The shared proton in OCHCO⁺

In OCHCO⁺, let x be the part of the nuclei's displacement that changes sign when the proton moves from one C to the other, and y the accompanying part that does not, in mass-weighted units of 0.242 and 0.381 √u Å. In cm⁻¹, on the whole plane,

H = −289 ∂²/∂x² − 116 ∂²/∂y² + V(x) + 329(y − x²)², V = −487.4x² + 196.7x⁴.

The surface was fitted to MP2/def2-TZVPP energies near the valley, for |x| ≤ 1.25 (rms error 7 cm⁻¹); the rounded numbers define H. With other modes frozen and an approximate barrier, its splittings can be far from the molecule's. Bound the lowest levels that are even and odd in x, E₀ and E₁, and δ = E₁ − E₀. All claims are about this model, not about experiment.

Bounds, including intermediate ones, derived ones and any figure marked "at least", are rounded outwards (lower ones down, upper ones up). Percentages and values of δ come from the printed numbers.

The valley y = x² has minima of −301.9 at x = ±1.113. At each x, the motion in y is an oscillator with ground energy √(116·329) ≥ 195.356. Replacing it by that number lowers H (Brattsev and Epstein's form of the Born–Oppenheimer bound). The remaining −289 d²/dx² + V has certified levels above 6.577 and 379.003, so E₀ and E₁ are at least 201.933 and 574.359.

The same oscillator state, f(x)exp(−a(y − x²)²/2) with a = √(329/116), gives Born and Huang's upper bounds. Its dependence on x adds 2·289·ax² ≤ 973.5x² to V, and the levels are at most 633.575 and 1602.344. Holding the Gaussian at y = 0.46 instead turns V into 69.6164 − 790.08x² + 525.7x⁴, and gives 347.869 and 939.317.

For a convergent lower bound, set aside 0.2 of the spring as a fixed oscillator:

329(y − x²)² = 65.8(y − 0.46)² + 263.2S² − (65.8/0.8)(x² − 0.46)², S = y − 0.46 − (x² − 0.46)/0.8.

V plus the negative term is about −33093.45 + 3479.57x² + 114.45(x² − 17)². So H is two oscillators, with quanta 2005.6 and 174.73, plus squares. Bazley and Fox's S² ≥ SPS, with P the projector on products of N states in x, of one parity, and L in y, and the like for the other square, leaves a finite matrix. The upper ends are Ritz values in (N + 1) × (L + 1) states. Past 8 × 6, each row is the tightest on E₀ of three sizes tried.

N × L | E₀ | E₁ | δ | time
3 × 2 | [−19702, 338] | [−17634, 805] | [−17972, 20507] | 20 ms
4 × 3 | [−15461, 333] | [−13464, 792] | [−13797, 16253] | 20 ms
6 × 4 | [−7312, 328] | [−5325, 789] | [−5653, 8101] | 20 ms
8 × 6 | [325.1, 326.3] | [785.1, 786.5] | [458.8, 461.4] | 30 ms
8 × 11 | [326.001, 326.014] | [786.2749, 786.2816] | [460.260, 460.281] | 60 ms
11 × 15 | [326.01067, 326.01088] | [786.280498, 786.280560] | [460.26961, 460.26989] | 200 ms

This passes the adiabatic lower bound at 8 × 6. Relative to the zero-point energy 628, that bound is off by 20%, Born and Huang's by 49% and the fixed Gaussian's by 3.5%. For this model of OCHCO⁺, the best bounds above give 460.26961 ≤ δ ≤ 460.26989. Differences of one-sided bounds are not bounds: the valley alone gives δ ≈ 372.426 (too low), Born and Huang's state gives δ ≈ 968.769 (too high) and the fixed Gaussian gives δ ≈ 591.448 (too high). E₀ lies above the saddle's energy plus the zero-point energy in y, by at least 130.

Gaps and ratios use the printed bounds unless stated. Intermediate decimals and uncertified values are each rounded from full precision.